An SU(N) antiferromagnet on a graph of eight sites and twelve bonds

Each site has one of N colours A, B, …, and Pᵢⱼ swaps two sites. Enclose the lowest eigenvalue E₀ of
  (a) H = 2P₁₂ + 2P₂₃ + 3P₂₄ + 2P₃₄ + 3P₃₅ + 3P₄₅ + 2P₄₆ + P₅₆ + 2P₅₇ + P₆₇ + 2P₆₈ + 2P₇₈, with N = 3
  (b) H = P₁₂ + P₂₃ + P₂₄ + P₃₄ + P₃₅ + P₄₅ + P₄₆ + P₅₆ + P₅₇ + P₆₇ + P₆₈ + P₇₈, with N = 3
  (c) H = 3P₁₂ + 3P₂₃ + 4P₂₄ + 3P₃₄ + 4P₃₅ + P₄₅ + 3P₄₆ + 4P₅₆ + 4P₅₇ + 3P₆₇ + 3P₆₈ + 3P₇₈, with N = 4

Bounds are rounded outwards (lower ones down, upper ones up). Percentages come from the rounded numbers as printed.

(a) Each swap is ±1, so E₀ ≥ −25. A group of sites is classified by Young diagrams of at most N rows, written by their row lengths. The sum of the swaps of a new site with the group equals the content of the new box, its column minus its row (Jucys and Murphy). Too few colours forbid the lowest contents. The swaps of two new sites with a group add up to their two contents minus their own swap, which must be 1 if their boxes share a row and −1 if they share a column. Split H into the left sides of
  P₂₃ + P₂₄ + P₃₅ + P₄₅ ≥ −2: adding 2 and 5 to {3, 4} gives at least 1 − 2 − 1 from (1, 1), −1 + 0 − 1 from (2)
  (1/2)(P₁₂ + P₂₃ + P₂₄) ≥ −1: site 2's box has content at least 1 − N = −2
  (1/2)(P₂₃ + P₃₄ + P₃₅) ≥ −1: site 3's box has content at least −2
  (3/2)(P₂₄ + P₃₄ + P₄₅ + P₄₆) ≥ −3: site 4's box has content at least −2
  P₅₆ + P₅₇ + P₆₈ + P₇₈ ≥ −2: adding 5 and 8 to {6, 7} gives at least 1 − 2 − 1 from (1, 1), −1 + 0 − 1 from (2)
  (1/2)(P₃₅ + P₄₅ + P₅₇) ≥ −1: site 5's box has content at least −2
  (1/2)(P₄₆ + P₆₇ + P₆₈) ≥ −1: site 6's box has content at least −2
  (1/2)(P₅₇ + P₆₇ + P₇₈) ≥ −1: site 7's box has content at least −2
  (3/2)P₁₂ + P₃₅ + (1/2)P₆₈ + (1/2)P₇₈ ≥ −7/2
The shared terms add up: 3/2 + 1/2 = 2 for P₁₂, P₄₆; 1 + 1 + 1/2 + 1/2 = 3 for P₃₅; 1/2 + 1 + 1/2 = 2 for P₆₈, P₇₈; 1 + 1/2 + 1/2 = 2 for P₂₃, P₅₇; 1 + 1/2 + 3/2 = 3 for P₂₄; 1 + 3/2 + 1/2 = 3 for P₄₅; 1/2 + 3/2 = 2 for P₃₄; 1/2 + 1/2 = 1 for P₆₇. So E₀ ≥ −31/2 = −15.5.

For an upper bound, take the antisymmetric states of colours AB on sites 1 and 2; ABC on sites 3, 4 and 5; ABC on sites 6, 7 and 8. A swap is −1 within a group, and between groups its mean is the chance that the two colours agree. So ⟨H⟩ = 2·(−1) + 2·(1/3) + 3·(1/3) + 2·(−1) + 3·(−1) + 3·(−1) + 2·(1/3) + 1/3 + 2·(1/3) − 1 + 2·(−1) + 2·(−1) = −35/3 ≤ −11.6666.

Hence −15.5 ≤ E₀ ≤ −11.6666, a gap of 19% of the trial energy's depth below the spectrum's mean (at 25/3). Numerically (uncertified) E₀ ≈ −13.2582, so the lower bound has 58% of the slack.

(b) Each swap is ±1, so E₀ ≥ −12. Split H into the left sides of
  (1/2)(P₂₃ + P₂₄ + P₃₅ + P₄₅) ≥ −1: adding 2 and 5 to {3, 4} gives at least 1 − 2 − 1 from (1, 1), −1 + 0 − 1 from (2)
  (1/2)(P₂₃ + P₃₄ + P₃₅) ≥ −1: site 3's box has content at least −2
  (1/2)(P₂₄ + P₃₄ + P₄₅ + P₄₆) ≥ −1: site 4's box has content at least −2
  (1/2)(P₅₆ + P₅₇ + P₆₈ + P₇₈) ≥ −1: adding 5 and 8 to {6, 7} gives at least 1 − 2 − 1 from (1, 1), −1 + 0 − 1 from (2)
  (1/2)(P₄₆ + P₅₆ + P₆₇ + P₆₈) ≥ −1: site 6's box has content at least −2
  (1/2)(P₅₇ + P₆₇ + P₇₈) ≥ −1: site 7's box has content at least −2
  P₁₂ ≥ −1
Here 1/2 + 1/2 = 1 for P₂₃, P₂₄, P₃₅, P₄₅, P₃₄, P₄₆, P₅₆, P₅₇, P₆₈, P₇₈, P₆₇. So E₀ ≥ −7.

For an upper bound, take the antisymmetric states of colours AC on sites 1 and 2; ABC on sites 3, 4 and 5; ABC on sites 6, 7 and 8. So ⟨H⟩ = −1 + 1/3 + 1/3 − 1 − 1 − 1 + 1/3 + 1/3 + 1/3 − 1 − 1 − 1 = −16/3 ≤ −5.3333.

Hence −7 ≤ E₀ ≤ −5.3333, a gap of 18% of the trial energy's depth below the spectrum's mean (at 4). Numerically E₀ ≈ −6.1198, so the lower bound has 53% of the slack.

(c) Each swap is ±1, so E₀ ≥ −38. Split H into the left sides of
  P₃₅ + P₄₅ + P₅₆ + P₅₇ ≥ −3: site 5's box has content at least −3
  3(P₄₆ + P₅₆ + P₆₇ + P₆₈) ≥ −9: site 6's box has content at least −3
  3P₁₂ + 3P₂₃ + 4P₂₄ + 3P₃₄ + 3P₃₅ + 3P₅₇ + 3P₇₈ ≥ −22
Here 3 + 1 = 4 for P₃₅, P₅₇; 1 + 3 = 4 for P₅₆. So E₀ ≥ −34.

For an upper bound, take the antisymmetric states of colours ABCD on sites 1, 2, 3 and 4; ABCD on sites 5, 6, 7 and 8. So ⟨H⟩ = 3·(−1) + 3·(−1) + 4·(−1) + 3·(−1) + 4·(1/4) + 1/4 + 3·(1/4) + 4·(−1) + 4·(−1) + 3·(−1) + 3·(−1) + 3·(−1) = −28.

Hence −34 ≤ E₀ ≤ −28, a gap of 16% of the trial energy's depth below the spectrum's mean (at 19/2).